A Delsarte–Yudin test of the axes through the roots of D₅ as a ground state of 1/r³ on ℝP⁴

N = 20 undirected axes in ℝ⁵ act as classical particles. Two at an angle θ have the distance r = sin θ. The energy E sums 1/r³ over all 190 pairs, and E₀ is its minimum. The candidate is the axes through the vectors in ℝ⁵ with 2 entries ±1 and any others 0, normalized.

Bounds are rounded outwards (lower ones down, upper ones up). Unlike other decimals, differences from a bound (also as percentages) use its printed value.

A vector that shares j nonzero positions with a given one, i of them with the opposite sign, can be chosen in C(2, j) C(j, i) C(3, 2 − j) 2^(2 − j) ways, and the inner product is (j − 2i)/2. Opposite points share an axis, so the counts at ± each inner product are added and halved.

With t = cos²θ, a pair has f(t) = 1/(1 − t)^(3/2). The zonal polynomials of ℝP⁴ are P₁ = (5t − 1)/4, P₂ = (21t² − 14t + 1)/8, P₃ = (429t³ − 495t² + 135t − 5)/64, … Decimals are calculated from unrounded values, and then rounded.
t | partners n | f | P₁ | P₂ | P₃
0 | 7 | 1 | −1/4 | 1/8 | −5/64
1/4 | 12 | 1.5396007 | 1/16 | −19/128 | 289/4096
So E/N = ½ Σ n f = 12.737604. The candidate's structure factors S_k = 1 + Σ n P_k are S₁ = 0, S₂ = 3/32, S₃ = 1331/1024, so it's a 1-design. Any configuration's S_k are sums of squares, and for h = Σ c_k P_k,
2E/N = 20c₀ − h(1) + Σ n (f − h) + Σ_(k≥1) c_k S_k.
A bound needs h ≤ f and c₁, c₂, … ≥ 0.

Interpolating f at its own 0, 1/4, 1/4 gives Newton coefficients 1, 2.1584029, 3.6831943, and h = 1.5632232 + 2.9544537 P₁ + 1.4031216 P₂. It proves E₀/N ≥ 12.6718, and misses the candidate by (c₂S₂)/2 ≈ 0.0658.

In an ideal 2-design, the 19 partners would have Σt = 3, Σt² = 5/7. Radau quadrature puts them at 0 and the root of 21t − 5, with weights 6.4, 12.6. The divided differences of f at 0, 5/21, 5/21 are
order 0: 1, 1.5036576, 1.5036576
order 1: 2.1153621, 2.960326
order 2: 3.5488482
Newton's products expand as
t = 1/5 + (4/5) P₁
t(t − 5/21) = 4/105 + (12/35) P₁ + (8/21) P₂
So h = 1.5582666 + 2.9090377 P₁ + 1.3519422 P₂. The slack f − h = t(t − 5/21)² f⁽³⁾(ξ)/6 is nonnegative, like every derivative of f. Hence E₀/N ≥ (20c₀ − h(1))/2 ≈ (20 × 1.5582666 − 5.8192465)/2, and
12.6730 ≤ E₀/N ≤ 12.7377.

These bounds differ by 0.0647, which is 0.67% of the 9.65 saved over random positions. Of the slack, 1.8% comes from t = 1/4 and 98.2% from S₂. The candidate is not a ground state: numerical descent reaches a verified E/N ≤ 12.7194, which is below the candidate's E/N by 0.0182, or 28% of the gap. So 12.6730 ≤ E₀/N ≤ 12.7194.

Lower degrees give 12.29 (degree 1, contacts at 0.158).